Raising a lower bound with cutting planes, one fixed square at a time: one O–H σ bond and one lone pair of hydroxyacetone with its C2–C4–O5–H11 dihedral at 30°

Hydroxyacetone (C₃H₆O₂, SMILES CC(=O)CO, with its heavy atoms numbered from the left), turned about its C4–O5 bond so that the dihedral C2–C4–O5–H11 is 30° (from 4°). Bond lengths in Å: O5–H11 0.97. We keep 4 electrons in 3 localized RHF/6-31G* orbitals, and freeze the other 36. Filled in the mean field: 1 = σ(O5–H11), 2 = sp(O5). Empty: 3 = σ*(O5–H11).

Let a_p and b_p remove an up and a down electron from orbital p, and E_pq = a_p†a_q + b_p†b_q. Then H = Σ h_pq E_pq + ½ Σ (pq|rs) (E_pq E_rs − δ_qr E_ps) is defined by these rounded integrals, with h_pq = h_qp and (pq|rs) = (qp|rs) = (rs|pq). Any others are set to zero. That can drop small repulsion integrals, apart from their mean field, which we add to h. With that and the rounding, this H is only a model of the active space. Energies are in millihartree.
h11 = −2929, h22 = −2783, h33 = −1665, h12 = −294, h13 = −399, h23 = −54
(11|11) = 847, (11|22) = 589, (11|33) = 709, (22|22) = 882, (22|33) = 522, (33|33) = 678
(12|12) = 34, (13|13) = 179, (23|23) = 37
(11|12) = 33, (11|13) = 93, (11|23) = 50, (22|12) = 29, (22|13) = 166, (22|23) = −22, (33|12) = 15, (33|13) = 11, (33|23) = 43
(12|13) = 24, (12|23) = 26, (13|23) = −11

E₀ is the lowest energy of this finite-basis H for N↑ = 2 up and N↓ = 2 down electrons. Write u_p = a_p†a_p and d_p = b_p†b_p for the occupations. ⟨H⟩ is linear in the moments, the expectation values of normal-ordered products, which make up the reduced density matrices (RDMs). As H is real, we can take the state to be real, so that a product and its adjoint have the same moment. We also average every state over exchanging up and down, so that ⟨d1⟩ = ⟨u1⟩ and so on. Minimizing ⟨H⟩ over all values of the moments that meet a chosen set of necessary conditions is a semidefinite program, and gives a lower bound (the variational 2-RDM method, or bootstrap).

The N-representability conditions that we impose are:
- Sum rules: ⟨(N↑ − 2)X⟩ = ⟨(N↓ − 2)X⟩ = 0, where X is 1, a_p†a_q or b_p†b_q.
- Box bounds: a product of occupations has a moment between 0 and 1, and any other moment is within ±0.5.
- ⟨A†A⟩ ≥ 0 for each single operator A that is a product of one or two creators or annihilators.
- The square O†O has ⟨O†O⟩ ≥ 0 for every real combination O of the operators in a chosen basis, so that their moment matrix ⟨A†B⟩ is positive semidefinite. It has a block for each way of changing N↑ and N↓, up to exchanging them: a†a (with b†b and 1), a†b, aa, ba, a†a†, a†b†, a and a†. Complete blocks give the P (pair), Q (hole pair) and G (particle–hole) conditions. With only two holes, Q alone would already be exact.

This H is small enough to diagonalize, so we do that first. To make a trial state, we take the main kets of the exact lowest state, and optimize and round their amplitudes. This trial state, which we don't normalize, gives an upper bound. In its kets, pq creates the singlet pair a_p†b_q† + a_q†b_p†, and pp creates a_p†b_p†.
ψ = 100|11 22⟩ − 9|22 33⟩ − 2|11 33⟩ − 2|12 33⟩
Its energy is U ≈ −7423.958, and its correlation energy, counted from its first ket, is 17.0. The orbitals hold 1.98, 2.00 and 0.02 electrons. By the gap we mean U minus the lower bound, and by a gain or loss a rise or fall of the lower bound. We also solve with complete blocks beforehand, and use that bound and E₀ to judge our progress and decide when to stop.

We start with these operators in the basis:
Complete blocks: ba
The bound is then −7869.

Instead of enlarging the basis, we now add cutting planes: single conditions ⟨O†O⟩ ≥ 0, in which O has up to 5 terms with fixed coefficients. The most violated cut on a few operators is the lowest eigenvector of their moment matrix at the minimizer. We also try 1 − θ times that matrix plus θ times the trial state's, which favours an O that nearly annihilates ψ. The eigenvectors are scaled and rounded to integers.

If the square averages to −v at the minimizer and to s in ψ, then moving the minimizer a fraction v/(v + s) of the way to ψ satisfies the cut. So its gain has the ceiling gap × v/(v + s). At each step we search all the operators, in the basis or not, for small sets that give a violated cut, and shortlist up to ten by cheap estimates that use ψ. We make their cuts for θ = 0, 0.5, 0.8 and 0.95, and discard any that the minimizer satisfies. We try the rest by solving again, and keep the best. Those that we show or work through are picked afterwards: the winner, and a random sample that favours cuts from the same set. Choices are made before rounding, and ties or very near ties are broken arbitrarily. Gains, losses and computed bounds follow from the rounded gaps, so a very small gain or loss shows as zero. Moments, matrix entries, weights and other diagnostics are each rounded from unrounded values, so they can disagree in the last digits, or show as zero when small. Numbers are computed in floating point unless they are called proved. Proved bounds are rounded outwards, and the windows between them come from the printed numbers, as do percentages. By the minimizer we mean the optimal moments, taken near their analytic centre if they aren't unique.

The dual solution is a certificate: it writes ⟨H⟩ as the bound plus nonnegative terms, such as weighted squares. A term's slack is its value in ψ, so the slacks add up to the gap and show where the bound, or ψ, falls short. In a tight certificate, an operator's square can therefore have a large weight only if the operator nearly annihilates ψ. A certificate's split into squares isn't unique, so squares that we quote in different places can come from different splits.

Step 1. The gap is 445. We try 8 cuts, and show 4.
Terms with most slack, taking at most one from each block: 283(0.5 − ⟨a1†a2⟩) has 141; 283(0.5 − ⟨u3a1†a2⟩) has 141; the square of b2a2 + 0.98 b1a1 − 0.97 b2a1 − 0.97 b1a2 + … with weight 35 has 127.
The minimizer has ⟨a1†a2⟩ = 0.5 (0.00 in ψ; coefficient −1176 in ⟨H⟩, counting every term with this moment). For A = a1†b3† and B = a2†b3†,
⟨A†A⟩ = 1 − ⟨u1⟩ − ⟨u3⟩ + ⟨u1d3⟩ = 0
⟨A†B⟩ = −⟨a1†a2⟩ + ⟨d3a1†a2⟩ = −0.50, ⟨B†B⟩ = 1 − ⟨u2⟩ − ⟨u3⟩ + ⟨u2d3⟩ = 0
In ψ, these entries are 0; 0, 0.
θ | O | ⟨O†O⟩ | in ψ | ceiling | gain
0 | A + B | −1.0 | 0 | 445 | 337
0.5 | 2 a1†a2 + 2 a2†a1 − 2 u3 − 1 | −11 | 1.1 | 405 | 299
0.95 | a3a1 − a3a2 | −1.0 | <0.01 | 445 | 332
0 | a3†b1† + a3†b2† | −1.0 | 0 | 445 | 337
We keep the square of a1†b3† + a2†b3†. Since a2†b3† puts an electron into the nearly full sp(O5), it nearly annihilates ψ, and its square averages to about 0 there.

Step 2. The gap is 107.5. We try 10 cuts, and show 7.
Terms with most slack: the square of b3a2 + b2a3 + 0.48 b3a1 + 0.48 b1a3 + … with weight 82 has 39; 66(0.5 + ⟨a1†b1†b2a2⟩) has 33.
The minimizer has ⟨a1†b1†b2a2⟩ = −0.5 (0.00 in ψ; coefficient 68 in ⟨H⟩) and ⟨a1†b2†b1a2⟩ = −0.5 (0.00 in ψ; coefficient 68 in ⟨H⟩). For A = b1†b2, B = a1†a2 and C = a2†a1,
⟨A†A⟩ = ⟨u2⟩ − ⟨u1u2⟩ = 0.01
⟨A†B⟩ = ⟨a1†b2†b1a2⟩ = −0.5, ⟨B†B⟩ = ⟨u2⟩ − ⟨u1u2⟩ = 0.01
⟨A†C⟩ = ⟨a1†b1†b2a2⟩ = −0.5, ⟨B†C⟩ = 0, ⟨C†C⟩ = ⟨u1⟩ − ⟨u1u2⟩ = 0.09
In ψ, these entries are 0.01; 0.00, 0.01; 0.00, 0, 0.00.
θ | O | ⟨O†O⟩ | in ψ | ceiling | gain
0 | 2A + B + C | −3.9 | 0.05 | 106 | 33.0
0.95 | B + C + A | −1.9 | 0.02 | 106 | 32.0
0.95 | a1†a2 + b1†b2 + b2†b1 | −1.9 | 0.02 | 106 | 32.0
0.8 | a1†a2 + b2†b1 | −0.91 | 0.013 | 106 | 29.8
0.95 | a2†a1 + b1†b2 | −0.91 | 0.013 | 106 | 29.8
0.8 | a1†b1† + a2†b2† | −1.0 | 0.01 | 106 | 32.9
0 | a1†b2† + a2†b1† + a2†b2† | −2.6 | <0.01 | 108 | 2.3
We keep the square of 2 b1†b2 + a1†a2 + a2†a1. Since a2†a1 puts an electron into the nearly full sp(O5), it nearly annihilates ψ, and its square averages to only 0.0008 there.

Step 3. The gap is 74.5. We try 10 cuts, and show 5.
Slack in each block or other part of the certificate, leaving out any that rounds to zero: box bounds 16, single operators 2, ba 57.
Terms with most slack: the square of b3a2 + b2a3 + 0.48 b3a1 + 0.48 b1a3 + … with weight 82 has 39; 31(0.5 + ⟨a1†b1†b2a2⟩) has 16.
The minimizer has ⟨a1†b1†b2a2⟩ = −0.5 (0.00 in ψ; coefficient 68 in ⟨H⟩). For A = a1†a2 and B = b2†b1,
⟨A†A⟩ = ⟨u2⟩ − ⟨u1u2⟩ = 0.01
⟨A†B⟩ = ⟨a1†b1†b2a2⟩ = −0.5, ⟨B†B⟩ = ⟨u1⟩ − ⟨u1u2⟩ = 0.10
In ψ, these entries are 0.008; 0.002, 0.001.
θ | O | ⟨O†O⟩ | in ψ | ceiling | gain
0 | A + B | −0.89 | 0.013 | 73 | 13.5
0.8 | 2 b1†b2 − a1†a2 + a2†a1 | −3.7 | 0.05 | 74 | 14.2
0.95 | a1†a2 − a2†a1 − b1†b2 + b2†b1 | −3.6 | 0.02 | 74 | 13.9
0 | a2†a1 + b1†b2 | −0.89 | 0.013 | 73 | 13.5
0 | a1†b1† + a2†b2† | −1.0 | 0.01 | 74 | 15.6
We keep the square of a1†b1† + a2†b2†.

Step 4. The gap is 58.9. We try 6 cuts, and show 3.
The minimizer has ⟨a1†b2†b3a2⟩ = −0.31 (0.00 in ψ; coefficient 104 in ⟨H⟩). For A = a1†b2† and B = a2†b3†,
⟨A†A⟩ = 1 − ⟨u1⟩ − ⟨u2⟩ + ⟨u1d2⟩ = 0.01
⟨A†B⟩ = ⟨a1†b2†b3a2⟩ = −0.307, ⟨B†B⟩ = 1 − ⟨u2⟩ − ⟨u3⟩ + ⟨u2d3⟩ = 0.10
In ψ, these entries are 0.00; 0, 0.
θ | O | ⟨O†O⟩ | in ψ | ceiling | gain
0 | A + B | −0.50 | <0.001 | 59 | 4.5
0.95 | a1†b1 + a2†b1 | −0.89 | 0 | 59 | 0.5
0.95 | a2†b1† + a3†b2† | −0.50 | <0.001 | 59 | 4.5
We keep the square of a1†b2† + a2†b3†.

Step 5. The gap is 54.4. We try 9 cuts, and show 5.
Terms with most slack: the square of b3a2 + b2a3 + 0.49 b3a1 + 0.49 b1a3 + … with weight 76 has 36.
The minimizer has ⟨d2a1†a2⟩ = 0.30 (0.00 in ψ; coefficient 116 in ⟨H⟩). For A = a1†b2 and B = a2†b2,
⟨A†A⟩ = ⟨u2⟩ − ⟨u1d2⟩ = 0
⟨A†B⟩ = −⟨d2a1†a2⟩ = −0.30, ⟨B†B⟩ = ⟨u2⟩ − ⟨u2d2⟩ = 0.05
In ψ, these entries are 0.008; −0.0018, 0.0004.
θ | O | ⟨O†O⟩ | in ψ | ceiling | gain
0 | A + B | −0.55 | 0.005 | 54 | 0.9
0.8 | a1†b1† − a1†b3† | −0.28 | 0.008 | 53 | 8.8
0.5 | a1†b1† − a3†b1† | −0.28 | 0.008 | 53 | 8.8
0 | a1†b2† + a3†b1† | −0.40 | <0.001 | 54 | 10.8
0.5 | a1†b3† + a2†b1† | −0.40 | <0.001 | 54 | 10.8
We keep the square of a1†b2† + a3†b1†.

Step 6. The gap is 43.6. We try 6 cuts, and show 5.
Slack by part: single operators 2.7, cuts 0.9, ba 40.0.
The minimizer has ⟨d1a2†a3⟩ = −0.11 (0.00 in ψ; coefficient 200 in ⟨H⟩) and ⟨u2⟩ = 0.81 (1.00 in ψ). For A = a1†b2 and B = a1†b3,
⟨A†A⟩ = ⟨u2⟩ − ⟨u1d2⟩ = 0
⟨A†B⟩ = ⟨a2†a3⟩ − ⟨d1a2†a3⟩ = 0.11, ⟨B†B⟩ = ⟨u3⟩ − ⟨u1d3⟩ = 0.01
In ψ, these entries are 0.008; 0, 0.008.
θ | O | ⟨O†O⟩ | in ψ | ceiling | gain
0 | A − B | −0.21 | 0.016 | 41 | 7.2
0.8 | a1†b1 + a2†b1 | −0.68 | 0 | 44 | 0.2
0 | 2 a1†b3† + a2†b3† | −0.18 | 0 | 44 | 1.2
0.5 | a1†b3† + a3†b1† | −0.35 | 0 | 44 | 0.6
0.8 | a2†b1† + a3†b1† | −0.21 | <0.001 | 44 | 7.2
We keep the square of a1†b2 − a1†b3.

Step 7. The gap is 36.4. We try 7 cuts, and show 4.
Terms with most slack: the square of b3a3 + 0.84 b3a2 + 0.84 b2a3 − 0.56 b3a1 + … with weight 156 has 16.
The minimizer has ⟨d2a1†a2⟩ = 0.5 (0.00 in ψ; coefficient 116 in ⟨H⟩) and ⟨d1a1†a2⟩ = −0.28 (0.00 in ψ; coefficient 132 in ⟨H⟩). For A = a1†b2, B = a1†b1 and C = a2†b2,
⟨A†A⟩ = ⟨u2⟩ − ⟨u1d2⟩ = 0
⟨A†B⟩ = ⟨a1†a2⟩ − ⟨d1a1†a2⟩ = 0.45, ⟨B†B⟩ = ⟨u1⟩ − ⟨u1d1⟩ = 0.01
⟨A†C⟩ = −⟨d2a1†a2⟩ = −0.5, ⟨B†C⟩ = −⟨a1†b2†b1a2⟩ = 0.06, ⟨C†C⟩ = ⟨u2⟩ − ⟨u2d2⟩ = 0.12
In ψ, these entries are 0.008; 0.002, 0.00; 0.00, 0.00, 0.00.
θ | O | ⟨O†O⟩ | in ψ | ceiling | gain
0 | 2A − B + C | −3.8 | 0.02 | 36 | 6.1
0.5 | B − A − C | −1.9 | <0.01 | 36 | 6.0
0.8 | a1†b1 − a1†b2 | −0.88 | 0.005 | 36 | 5.4
0.8 | a1†b2 + a2†b2 | −0.88 | 0.005 | 36 | 5.4
We keep the square of 2 a1†b2 − a1†b1 + a2†b2.

Step 8. The gap is 30.3. We try 14 cuts, and show 6.
The minimizer has ⟨a1†a3⟩ = −0.06 (0.00 in ψ; coefficient −1596 in ⟨H⟩) and ⟨u3⟩ = 0.12 (0.01 in ψ). For A = a1†b1† and B = a1†b3†,
⟨A†A⟩ = 1 − 2⟨u1⟩ + ⟨u1d1⟩ = 0
⟨A†B⟩ = −⟨a1†a3⟩ + ⟨d1a1†a3⟩ = 0.07, ⟨B†B⟩ = 1 − ⟨u1⟩ − ⟨u3⟩ + ⟨u1d3⟩ = 0
In ψ, these entries are 0.008; 0, 0.
θ | O | ⟨O†O⟩ | in ψ | ceiling | gain
0 | A − B | −0.14 | 0.008 | 28.7 | 3.6
0.95 | 2B − A | −0.28 | 0.008 | 29.5 | 3.6
0 | a1†a3 + a2†a3 + b1†b3 + b2†b3 | −1.0 | 0.01 | 30 | 1.6
0.5 | 7 a1†b3 − a3†b1 | −0.57 | 0.16 | 23.7 | 3.2
0.95 | 10 a1†b1† + a3†b3† | −2.1 | 0.01 | 30 | 3.3
0 | a1†b3† + a2†b2† + a3†b1† | −0.42 | <0.001 | 30 | 5.1
We keep the square of a1†b3† + a2†b2† + a3†b1†.

Step 9. The gap is 25.21. We try 8 cuts, and show 6.
Terms with most slack: the square of b3a3 + 0.85 b3a2 + 0.85 b2a3 − 0.49 b3a1 + … with weight 220 has 13.
The minimizer has ⟨d2a1†a3⟩ = −0.10 (0.00 in ψ; coefficient 664 in ⟨H⟩). For A = a2†b1† and B = a2†b3†,
⟨A†A⟩ = 1 − ⟨u1⟩ − ⟨u2⟩ + ⟨u1d2⟩ = 0.01
⟨A†B⟩ = −⟨a1†a3⟩ + ⟨d2a1†a3⟩ = −0.059, ⟨B†B⟩ = 1 − ⟨u2⟩ − ⟨u3⟩ + ⟨u2d3⟩ = 0
In ψ, these entries are 0.00; 0, 0.
θ | O | ⟨O†O⟩ | in ψ | ceiling | gain
0 | A + B | −0.11 | <0.001 | 25.2 | 4.06
0.8 | a2†b1 − a2†b3 | −0.11 | 0.001 | 25.0 | 4.06
0 | a1†b1† − a1†b3† | −0.11 | 0.008 | 23.5 | 4.71
0.95 | 3 a3†b1† − a1†b1† | −0.36 | 0.008 | 24.7 | 1.90
0.5 | a1†b2† + a2†b1† | −0.82 | 0.002 | 25.1 | 2.01
0.95 | a1†b2† + a3†b2† | −0.11 | <0.001 | 25.2 | 4.06
We keep the square of a1†b1† − a1†b3†.

Step 10. The gap is 20.50. We try 6 cuts, and show 5.
The minimizer has ⟨a1†b2†b1a2⟩ = −0.5 (0.00 in ψ; coefficient 68 in ⟨H⟩). For A = a1†b1 and B = a2†b2,
⟨A†A⟩ = ⟨u1⟩ − ⟨u1d1⟩ = 0.03
⟨A†B⟩ = −⟨a1†b2†b1a2⟩ = 0.5, ⟨B†B⟩ = ⟨u2⟩ − ⟨u2d2⟩ = 0.01
In ψ, these entries are 0.00; 0.00, 0.00.
θ | O | ⟨O†O⟩ | in ψ | ceiling | gain
0 | A − B | −1.0 | <0.01 | 20.5 | 3.12
0.95 | a1†a2 + b1†b2 | −0.94 | 0.018 | 20.1 | 2.67
0 | a2†a1 + b2†b1 | −1.0 | <0.01 | 20.5 | 2.93
0.5 | a1†b1† − a2†b2† | −0.91 | 0.005 | 20.4 | 2.32
0.5 | a1†b2† + a2†b1† | −1.0 | <0.01 | 20.5 | 3.12
We keep the square of a1†b1 − a2†b2.

Step 11. The gap is 17.38. We try 19 cuts, and show 5.
Terms with most slack: the square of b3a3 + 0.36 b3a2 + 0.36 b2a3 + 0.2 b1a1 + … with weight 582 has 9.6; the square of a1†b2 − a1†b3 with weight 142 has 2.3.
The minimizer has ⟨a1†b1†b3a2⟩ = −0.08 (0.00 in ψ; coefficient 96 in ⟨H⟩). For A = a1†b1†, B = a2†b3† and C = a3†b2†,
⟨A†A⟩ = 1 − 2⟨u1⟩ + ⟨u1d1⟩ = 0.00
⟨A†B⟩ = ⟨a1†b1†b3a2⟩ = −0.076, ⟨B†B⟩ = 1 − ⟨u2⟩ − ⟨u3⟩ + ⟨u2d3⟩ = 0
⟨A†C⟩ = ⟨a1†b1†b3a2⟩ = −0.076, ⟨B†C⟩ = ⟨a2†b3†b2a3⟩ = 0.00, ⟨C†C⟩ = 1 − ⟨u2⟩ − ⟨u3⟩ + ⟨u2d3⟩ = 0
In ψ, these entries are 0.008; 0, 0; 0, 0, 0.
θ | O | ⟨O†O⟩ | in ψ | ceiling | gain
0 | A + B + C | −0.30 | 0.008 | 16.9 | 3.93
0.5 | 6 a1†a3 + 5 b2†b1 + b3†b1 | −4.8 | 0.24 | 16.6 | 3.13
0.5 | a1†b3 − a2†b1 | −0.14 | 0.009 | 16.3 | 2.82
0 | a1†b1† + a2†b3† | −0.15 | 0.008 | 16.5 | 3.31
0.8 | 9 a1†b1† + a3†b3† | −1.4 | 0.04 | 16.9 | 1.73
We keep the square of a1†b1† + a2†b3† + a3†b2†.

Steps 12 to 14, showing only what we keep:
step | gap | θ | O | ⟨O†O⟩ | in ψ | ceiling | gain
12 | 13.45 | 0.5 | 7 b1†b3 + 3 a2†a3 + a3†a1 | −1.0 | 0.16 | 11.6 | 3.66
13 | 9.79 | 0 | a2†b2† − a2†b3† | −0.037 | 0.0004 | 9.7 | 2.07
14 | 7.72 | 0.5 | 8 a1†b1† + a3†b3† | −0.90 | 0.078 | 7.1 | 2.25

With 14 cuts, the bound is −7429.43 and the gap is 5.47. We stop here to keep the program small. These are the cuts' weights in the final certificate, and what each is now worth:
step | gain when added | weight now | loss if removed now
1 | 337 | 404 | 306
2 | 33.0 | 0 | 0.00
3 | 15.6 | 30 | 0.38
4 | 4.5 | 53 | 12.34
5 | 10.8 | 62 | 8.74
6 | 7.2 | 0 | 0.00
7 | 6.1 | 2.5 | 8.91
8 | 5.1 | 30 | 4.69
9 | 4.71 | 121 | 13.50
10 | 3.12 | 31 | 1.45
11 | 3.93 | 30 | 10.05
12 | 3.66 | 3.7 | 4.86
13 | 2.07 | 142 | 4.14
14 | 2.25 | 3.5 | 2.25
Putting the cuts' terms into the basis instead (18 more operators), so that the solver can choose the coefficients, leaves a gap of 0.133.

For comparison, we can always take the most violated cut that we find, with θ = 0. That gives these cuts and gaps: 2 a1†a2 + 2 a2†a1 − 2 u3 − d2 → 224.4; 2 a1†a2 + 2 a2†a1 + 2 b1†b2 + 2 b2†b1 − u1 → 163.7; 2 a2†a1 − 2 b2†b1 + u1 − d1 → 134.3; a1†b1 + a1†b2 + a2†b1 − a2†b2 → 87.4; 2 b2†b3 + u1 + a2†a1 − u2 → 76.0; 2 a1†a2 + 2 b1†b3 − u1 + u2 → 60.2; a1†b3† + a2†b2† + a3†b1† → 54.1; a1†b1† + a2†b3† + a3†b2† → 50.7; 4 a1†b1† − 3 a1†b3† − 3 a3†b1† + a3†b3† → 43.1; a1†b2† + a2†b1† − a2†b3† − a3†b2† → 40.2. After as many cuts, the search above had 17.38.

Completing every block, which gives all of P, Q and G, would leave a gap of 0.133. Adding the T1 and T2 conditions as well, ⟨O†O + OO†⟩ ≥ 0 for every cubic O, would leave 0.133.

For a proof in whole numbers, we take the conditions that we chose, and leave out operators or split blocks wherever that loses little. We then search for whole numbers near their sum-of-squares certificate for 4⟨H⟩, by lattice reduction and simulated annealing, having found nothing good enough for 2⟨H⟩. Each Gram matrix Z below is given by its lower triangle. It is positive semidefinite, since in Gaussian elimination every pivot is positive, and so Σ Z_AB ⟨A†B⟩ ≥ 0.

b3a3: 4777
b3a1: 321 1718
b3a2: −884 −1278 1045
b1a3: −1507 598 −222 907
b2a3: 836 −202 28 −471 280
b1a1: 508 85 −131 −139 83 56
b2a2: 148 13 −30 −41 22 16 5
b1a2: −88 −58 54 8 −8 −11 −3 4
Pivots: 4777, 1696, 6.1, 143, 23, 0.26, 0.12, 0.55

Single squares, with |O|² = O†O: 16|7 b1†b3 + 3 a2†a3 + a3†a1|² + 10|2 a1†b2 − a1†b1 + a2†b2|² + 126|a1†b1 − a2†b2|² + 563|a2†b2†|² + 564|a1†b3†|² + 1614|a1†b3† + a2†b3†|² + 120|a1†b1† + a2†b2†|² + 216|a1†b2† + a2†b3†|² + 476|a1†b1† − a1†b3†|² + 250|a1†b2† + a3†b1†|² + 118|a1†b3† + a2†b2† + a3†b1†|² + 120|a1†b1† + a2†b3† + a3†b2†|² + 560|a2†b2† − a2†b3†|² + 12|8 a1†b1† + a3†b3†|²
Sum rules: (N↑ − 2)(−10305 + 2737 u1 + 416 a1†a2 + 2240 a1†a3 + 1721 u2 + 416 a2†a3 + 2303 u3 + 1984 d1 + 510 b1†b2 + 2548 b1†b3 + 2298 d2 + 784 b2†b3 − 2077 d3)
Subtract the averages of all these from 4⟨H⟩. For example, these coefficients of 4⟨H⟩ split as follows:
⟨a1†a2⟩: −4704 = −3268 (single squares) − 1436 (sum rules)
⟨d1a1†a2⟩: 528 = 40 (single squares) − 22 (ba) + 510 (sum rules)
⟨u3a1†a2⟩: 416 = 416 (sum rules)
⟨a1†b1†b2a2⟩: 272 = 240 (single squares) + 32 (ba)
⟨d2a1†a2⟩: 464 = −40 (single squares) − 6 (ba) + 510 (sum rules)
⟨d3a1†a2⟩: 240 = 3228 (single squares) − 3498 (ba) + 510 (sum rules)
⟨a1†b1†b3a3⟩: 1432 = 416 (single squares) + 1016 (ba)
⟨a1†b2†b3a3⟩: −176 = −176 (ba)
⟨a2†b2†b3a3⟩: 296 = 296 (ba)
The remainder is −29703 − 18⟨u1u2⟩, which by the box bounds is at least −29721.
So E₀ ≥ −29721/4. The computed bound was −7429.43, so this shorter proof gives up 0.82.

With the trial state, we have proved −7430.25 ≤ E₀ ≤ −7423.95, a window of 6.30, or 37% of ψ's correlation energy. Our earlier diagonalization gave E₀ ≈ −7424.09, so the lower bound is off by 6.16 and the upper by 0.14.